CH⁶⁺ at a bond length of 0.5, 2sσ state: a lower bound for an excited state, by cutting at its nodes

An electron moves around two fixed nuclei on the z axis: A, of charge 6, at z = −0.25, and B, of charge 1, at z = 0.25. Its distances are a from A and b from B. In atomic units, without the constant Coulomb energy between A and B,
  H = −∇²/2 + V, with V = −6/a − 1/b.
Use the prolate spheroidal coordinates λ = 2(a + b) and μ = 2(a − b), and let p = λ² − μ², so that λ ≥ 1, −1 ≤ μ ≤ 1 and V = 20μ/p − 28λ/p. The eigenfunctions with angular momentum 0 about the axis can be taken to be a function of λ times a function of μ. E is the energy of the one with one node in λ and no nodes in μ, named here by its united-atom limit. Numerically, E ≈ −5.44743 (computed). The task is to prove E ≥ −5.45 without a basis set.

On functions of λ and μ, 0.125p(H + 5.45) acts as the sum of
  L = −(λ² − 1)∂²/∂λ² − 2λ∂/∂λ + 0.68125λ² − 3.5λ and
  M = −(1 − μ²)∂²/∂μ² + 2μ∂/∂μ + 2.5μ − 0.68125μ².
Let F be L's eigenvalue with one node, and G be M's with no nodes. If −5.45 is replaced by a higher energy, F + G falls, because p > 0, and it vanishes at E. So the claim is that F + G ≥ 0. Numerically F ≈ 1.13063 and G ≈ −1.12819, so the two lower bounds can afford to lose 0.00244 between them.

To bound an eigenvalue with n nodes, cut the range at any n points. Vanishing there is n conditions, so by the min–max principle the eigenvalue is at least the lowest of the pieces' own lowest eigenvalues, for functions that vanish at the cuts. Nothing is lost if the cuts are at the true nodes. By Barta's inequality, a piece's lowest eigenvalue is at least the infimum of w = Lφ/φ, or Mφ/φ, for any smooth φ that is positive inside it. Take φ to be exp(−S) times a factor that vanishes at the cuts, with separate coefficients in S on each piece. Each round works on one variable, and first tries moving its cuts, if any are free to move. If there are none, or that wins back too little of the loss, it adds a term instead. The terms to try are drawn at random from a short list, with some constants sized from the computed mean of λ on its outermost piece. They are judged by the total over the pieces, since moving the cuts can share out a gain. Optimized values are only computed. The losses come from the printed numbers, as does the final percentage, which is rounded up.

A hydrogen-like 2s orbital with this energy has its radial node at r ≈ 0.303. At that distance from the axis in the midplane, λ = √(1 + 16r²), so first cut at λ = 1.6. With only λ in S, some piece has no bound (computed), so include ln(λ) too.
On 1 ≤ λ ≤ 1.6, with φ = (1.6 − λ) exp(−αλ − β ln(λ)),
  w = −β(λ² − 1)/λ² + 2β + (2α − 3.5)λ + 0.68125λ² − 2β(λ² − 1)/(λ(1.6 − λ)) − 2α(λ² − 1)/(1.6 − λ) + 2λ/(1.6 − λ) − (β/λ + α)²(λ² − 1).
The best choice is α ≈ 1.024 and β ≈ −0.0136, for which inf w ≈ 2.54.
On λ ≥ 1.6, with φ = (λ − 1.6) exp(−αλ − β ln(λ)),
  w = −β(λ² − 1)/λ² + 2β + (2α − 3.5)λ + 0.68125λ² + 2β(λ² − 1)/(λ(λ − 1.6)) + 2α(λ² − 1)/(λ − 1.6) − 2λ/(λ − 1.6) − (β/λ + α)²(λ² − 1).
The best choice is α ≈ 0.682 and β ≈ 0.550, for which inf w ≈ −0.23.

μ needs no cut.
On −1 ≤ μ ≤ 1, with φ = exp(−αμ),
  w = −α²(1 − μ²) + (2.5 − 2α)μ − 0.68125μ².
The best choice is α ≈ 1.02, for which inf w ≈ −1.188.

Round 1. The bounds lose 1.4 on F and 0.060 on G, so work on F. The lowest piece is λ ≥ 1.6. A piece's level rises as it shrinks, so adjust the cut numerically, towards equal bounds. Rounded, the new cut is at λ = 1.8273, and inf w on the pieces is 1.1236 and 1.1239.

Round 2. The bounds lose 0.0070 on F and 0.060 on G, so work on G. The best S is about 1.02μ, for which w is −1.163, −1.181, −1.040, −0.799 and −0.443 at μ = −0.9, −0.5, 0, 0.4 and 0.8. Try another term in S:
  term | inf w
  ln(2 + μ) | −1.16056
  ln(2 − μ) | −1.12898
  1/(2 − μ) | −1.15311
  1/(2 + μ) | −1.16590
  μ⁶ | −1.17846
Keep ln(2 − μ), so that S = αμ + β ln(2 − μ).

Round 3. The bounds lose 0.0070 on F and 0.00079 on G, so work on F. An attempt to move the cut gains little. The piece whose bound is furthest below its own computed level is λ ≥ 1.8273, where the best S is about 0.81696λ − 0.0653 ln(λ), for which w is 1.1530, 1.1406, 1.1243, 1.3209 and 2.8488 at λ = 2, 2.7, 4.3, 8.1 and 15.6. Try another term in S:
  term | inf w on each piece
  1/(5 + λ) | 1.1247, 1.1364
  ln(1 + λ) | 1.1248, 1.1365
  λ² | 1.1246, 1.1239
  ln(5 + λ) | 1.1247, 1.1314
  1/λ | 1.1247, 1.1360
On the unbounded piece, λ² or λ³ would send w to −∞, so neither is ever used there, and the last entry in such a row is just the old bound.
Keep ln(1 + λ), which has the highest total, so that S = αλ + β ln(λ) + γ ln(1 + λ).

Round 4. The bounds lose 0.0058 on F and 0.00079 on G, so work on F. The lowest piece is 1 ≤ λ ≤ 1.8273. A piece's level rises as it shrinks, so adjust the cut numerically, towards equal bounds. Rounded, the new cut is at λ = 1.82605, and inf w on the pieces is 1.13056 and 1.13059.

The bounds are now about 1.13056 and −1.12898, whose sum is safely positive. So it is enough to prove F ≥ 1.13 and G ≥ −1.13. On each piece, try subsets of the terms, and keep the fewest that leave room for rounding. Round their coefficients one at a time, optimizing the rest again. With these rounded coefficients, each piece's inequality is one for a polynomial on an interval, and is proved by Bernstein subdivision:
  1 ≤ λ ≤ 1.82605: φ = (1.82605 − λ) exp(−S) with S = 0.826λ − 0.124 ln(1 + λ) gives w ≥ 1.13
  λ ≥ 1.82605: φ = (λ − 1.82605) exp(−S) with S = 0.82535λ − 0.0025 ln(λ) − 0.118 ln(1 + λ) gives w ≥ 1.13
  −1 ≤ μ ≤ 1: φ = exp(−S) with S = 0.803μ − 0.67 ln(2 − μ) gives w ≥ −1.13
Hence F + G ≥ 0, and E ≥ −5.45, which is within 0.048% of the computed E.